Casimir bounds for spins 5/2 on a 9-site fragment of the face-centred cubic lattice

All 9 sites have spin s = 5/2. H = Σ J Sᵢ·Sⱼ over 18 bonds:
J = 4 on 1–6, 1–7, 2–6, 2–8, 3–7, 5–8
J = 1 on 1–3, 1–4, 2–4, 2–5, 4–6, 4–7, 4–8, 6–7, 6–8, 6–9, 7–9, 8–9
Bound E₀, the lowest of its 1.0×10⁷ energies, by splitting H into solvable pieces.

Bounds, including those in the coupled state's steps, are rounded outwards (lower ones down, upper ones up). Gaps, the slack and its shares come from the printed numbers.

If H is a sum of pieces, E₀ is at least the sum of their lowest eigenvalues. S(A) sums the spins on the sites A, so S(A)² = Σ s(s+1) + 2Σ Sᵢ·Sⱼ. Two such spins of sizes a and b, coupled to c (written a ⊗ b → c), have S(A)·S(B) = [c(c+1) − a(a+1) − b(b+1)]/2. Images are under (1 2)(3 5)(7 8).

Minimizing each bond, E₀ ≥ −12×(5/2)×(5/2 + 1) − 6×4×(5/2)×(5/2 + 1) = −315. That would need S₆·S(1,2,4,7,8,9) = −6×8.75 = −52.5, below its minimum −40.

A star is a site with some of its neighbours. A linear program shares the couplings among stars:
  S₆·S(1,2,4,9) ≥ −(5/2)×(10 + 1) = −27.5
  S₇·S(1,3,4,9) ≥ −(5/2)×(10 + 1) = −27.5; likewise S₈·S(2,4,5,9)
  S₁·S(3,4,6) ≥ −(5/2)×(15/2 + 1) = −21.25; likewise S₂·S(4,5,6)
  S₆·S(1,2,7) ≥ −(5/2)×(15/2 + 1) = −21.25; likewise S₆·S(1,2,8)
  3 S₇·S(1,3) ≥ −3×(5/2)×(5 + 1) = −45; likewise S₈·S(2,5)
Pairs in several pieces get their full J: 4×1 = 4 on 1–6; 3 + 1 = 4 on 1–7, 3–7 (and pairs equivalent by symmetry). So E₀ ≥ −27.5 − 2×27.5 − 2×21.25 − 2×21.25 − 2×45 = −257.5. No weights do better: ⟨Sᵢ·Sⱼ⟩ = −6.25 on 1–3, 1–7, 2–5, 2–8, 4–6, 4–7, 4–8, 6–7, 6–8, 6–9, 7–9, 8–9; −7.5 on 1–4, 1–6, 2–4, 2–6; −8.75 on 3–7, 5–8 obeys all such inequalities at this energy. But it makes S(1,4,6,7)² = 35 + 2×(−2×7.5 − 4×6.25) = −45, below its minimum 0.

Adding triangles and tetrahedra:
  0.25 S(1,4,6,7)² ≥ 0; likewise S(2,4,6,8)²
  S₆·S(1,2,9) ≥ −(5/2)×(15/2 + 1) = −21.25
  S₇·S(1,3,9) ≥ −(5/2)×(15/2 + 1) = −21.25; likewise S₈·S(2,5,9)
  0.5 S(1,3,7)² ≥ 0.5×(1/2)×(3/2) = 0.375; likewise S(2,5,8)²
  0.25 S(1,4,7)² ≥ 0.25×(1/2)×(3/2) = 0.1875; likewise S(2,4,8)²
  0.25 S(1,6,7)² ≥ 0.25×(1/2)×(3/2) = 0.1875; likewise S(2,6,8)²
  2 S₆·S(1,2) ≥ −2×(5/2)×(5 + 1) = −30
  0.5 S₇·S(1,3) ≥ −0.5×(5/2)×(5 + 1) = −7.5; likewise S₈·S(2,5)
  1.5 S₃·S₇ ≥ −1.5×(5/2)×(5/2 + 1) = −13.125; likewise S₅·S₈
Pairs in several pieces get their full J: 2×0.5 = 1 on 1–4, 4–6, 4–7, 6–7; 2 + 1 + 2×0.5 = 4 on 1–6; 2×1 + 4×0.5 = 4 on 1–7; 1.5 + 2×1 + 0.5 = 4 on 3–7 (and pairs equivalent by symmetry). Subtract the squares' s(s+1) terms, 8×8.75 = 70. So E₀ ≥ −21.25 − 2×21.25 + 2×0.375 + 2×0.1875 + 2×0.1875 − 30 − 2×7.5 − 2×13.125 − 70 = −203.5. Bicliques such as S(4,6)·S(1,2,7,8) gain nothing.

S(A)², S(B)² and S(A)·S(B) commute, so mixed pieces are solvable too, bonded or not:
  −0.38 S(3,5)·S(1,2,4,6) + 0.12 S(3,5)² + 0.2 S(1,2,4,6)² is least at 5 ⊗ 4 → 9: −0.38×20 + 0.12×30 + 0.2×20 = 0
  S₇·S(1,3,6,9) + 0.19 S(1,3,6,9)² is least at 5/2 ⊗ 6 → 7/2: (−17.5) + 0.19×42 = −9.52 [2 images]
  −0.24 S(1,5)·S(2,3) + 0.1 S(1,5)² + 0.1 S(2,3)² is least at 5 ⊗ 5 → 10: −0.24×25 + 0.1×30 + 0.1×30 = 0
  0.6 S₆·S(1,2,4) + 0.11 S(1,2,4)² is least at 5/2 ⊗ 13/2 → 4: 0.6×(−18.75) + 0.11×48.75 = −5.8875
  0.24 S₆·S(1,2,9) ≥ −0.24×(5/2)×(15/2 + 1) = −5.1
  S₇·S(1,3,4) + 0.19 S(1,3,4)² is least at 5/2 ⊗ 13/2 → 4: (−18.75) + 0.19×48.75 = −9.4875 [2 images]
  2.38 S₆·S(1,2) − 0.19 S(1,2)² is least at 5/2 ⊗ 5 → 5/2: 2.38×(−15) − 0.19×30 = −41.4
  2 S₇·S(1,3) + 0.43 S(1,3)² is least at 5/2 ⊗ 5 → 5/2: 2×(−15) + 0.43×30 = −17.1 [2 images]
  −0.38 S₉·S(1,5) + 0.09 S(1,5)² is least at 5/2 ⊗ 5 → 15/2: −0.38×12.5 + 0.09×30 = −2.05 [2 images]
Pairs in several pieces get their full J: 0.4 + 0.22 − 0.24 − 0.38 = 0 on 1–2; 0.86 + 2×0.38 − 0.24 − 0.38 = 1 on 1–3; 0.4 + 0.38 + 0.22 = 1 on 1–4; 0.2 + 0.18 − 0.38 = 0 on 1–5; 2.38 + 0.6 + 0.4 + 0.38 + 0.24 = 4 on 1–6; 2 + 2×1 = 4 on 1–7, 3–7; 0.38 − 0.38 = 0 on 1–9, 3–4, 3–6, 3–9; 0.24 − 0.24 = 0 on 3–5; 0.6 + 0.4 = 1 on 4–6; 2×0.38 + 0.24 = 1 on 6–9 (and pairs equivalent by symmetry). Subtract the squares' s(s+1) terms, 6.13×8.75 = 53.6375. So E₀ ≥ −2×9.52 − 5.8875 − 5.1 − 2×9.4875 − 41.4 − 2×17.1 − 2×2.05 − 53.6375 = −182.34.

Any state's mean energy bounds E₀ from above. A collinear state with 6, 7, 8 down frustrates 1–3, 1–4, 2–4, 2–5, 6–7, 6–8 and gives −6×25 − 6×6.25 + 6×6.25 = −150. In a coupled state Sᵢ acts as gᵢS(A) (projection theorem), with g = 1 at first. Joining A to B adds the energy K times the product S(A)·S(B), where K = Σ J gᵢgⱼ over the bonds between them:
  Align S(1,3,9) to 15/2: g = 1/3, inner bonds 1×6.25 = 6.25.
  S(1,3,9) with S₇, 15/2 ⊗ 5/2 → 5: product (30 − 63.75 − 8.75)/2 = −21.25, K = 2×4×(1/3) + 1×(1/3) = 3, energy −63.75; g scales by (63.75 − 21.25)/30 = 17/12 and −5/12.
  S(1,3,7,9) with S₂, 5 ⊗ 5/2 → 15/2: product (63.75 − 30 − 8.75)/2 = 12.5, K = 0, energy 0; g scales by (30 + 12.5)/63.75 = 2/3 and 1/3.
  S(1,2,3,7,9) with S₆, 15/2 ⊗ 5/2 → 5: product (30 − 63.75 − 8.75)/2 = −21.25, K = 4×(17/54) + 4×(1/3) + 1×(−5/18) + 1×(17/54) = 71/27, energy −6035/108; g scales by (63.75 − 21.25)/30 = 17/12 and −5/12.
  S(1,2,3,6,7,9) with S₅, 5 ⊗ 5/2 → 15/2: product (63.75 − 30 − 8.75)/2 = 12.5, K = 1×(17/36) = 17/36, energy 425/72; g scales by (30 + 12.5)/63.75 = 2/3 and 1/3.
  S(1,2,3,5,6,7,9) with S₈, 15/2 ⊗ 5/2 → 5: product (30 − 63.75 − 8.75)/2 = −21.25, K = 4×(17/54) + 4×(1/3) + 1×(−5/18) + 1×(289/972) = 2539/972, energy < −55.507; g scales by (63.75 − 21.25)/30 = 17/12 and −5/12.
  S(1,2,3,5…9) with S₄, 5 ⊗ 5/2 → 15/2: product (63.75 − 30 − 8.75)/2 = 12.5, K = 1×(4913/11664) + 1×(289/648) + 1×(−85/216) + 1×(−1445/3888) + 1×(−5/12) < −0.31464, energy < −3.933.
So E₀ ≤ 6.25 − 63.75 − 6035/108 + 425/72 − 55.507 − 3.933 < −166.91, with S = 15/2.

method | certified E₀ | relative gap to −174.57
18 bonds | ≥ −315.00 | 80%
+ 163 stars | ≥ −257.50 | 48%
+ 14 triangles and tetrahedra | ≥ −203.50 | 17%
+ 31 bicliques | ≥ −203.50 | 17%
13 pieces as above | ≥ −182.34 | 4.5%
best mixed pieces found (0.5 s) | ≥ −180.99 | 3.7%
SDP, ⟨O†O⟩ ≥ 0 for O linear in the spins (21 moments, <0.1 s) | ≥ −210.01 | 20%
SDP, O quadratic (372 moments, 0.2 s) | ≥ −174.98 | 0.23%
collinear | ≤ −150.00 | 14%
coupled | ≤ −166.91 | 4.4%
matrix-product state (80 multiplets kept, S = 15/2, 2 s) | ≤ −174.57 | 0

Uncertified ⟨Sᵢ·Sⱼ⟩, averaged over images, in the matrix-product state (coupled state in brackets): 5.71 (6.08) on 1–3, 5.59 (5.42) on 1–4, −7.24 (−6.89) on 1–6, −6.86 (−6.89) on 1–7, −7.52 (−7.08) on 3–7, −5.42 (−4.92) on 4–6, −5.80 (−4.93) on 4–7, 5.34 (5.90) on 6–7, −5.99 (−6.69) on 6–9, −5.99 (−6.70) on 7–9. The last split's slack, −174.57 + 182.34 = 7.77, divides among its pieces by how far their means in that state (from unrounded correlations) exceed their minima:
piece | mean | minimum | share with images
S₇·S(1,3,6,9) + 0.19 S(1,3,6,9)² | −8.65 | −9.52 | 22%
S₇·S(1,3,4) + 0.19 S(1,3,4)² | −8.65 | −9.4875 | 22%
2 S₇·S(1,3) + 0.43 S(1,3)² | −16.30 | −17.1 | 21%
2.38 S₆·S(1,2) − 0.19 S(1,2)² | −39.96 | −41.4 | 19%
0.6 S₆·S(1,2,4) + 0.11 S(1,2,4)² | −5.33 | −5.8875 | 7%
−0.38 S(3,5)·S(1,2,4,6) + 0.12 S(3,5)² + 0.2 S(1,2,4,6)² | 0.28 | 0 | 4%
0.24 S₆·S(1,2,9) | −4.91 | −5.1 | 2%
−0.38 S₉·S(1,5) + 0.09 S(1,5)² | −1.970 | −2.05 | 2%
−0.24 S(1,5)·S(2,3) + 0.1 S(1,5)² + 0.1 S(2,3)² | 0.13 | 0 | 2%
Rounding makes the shares total 101%.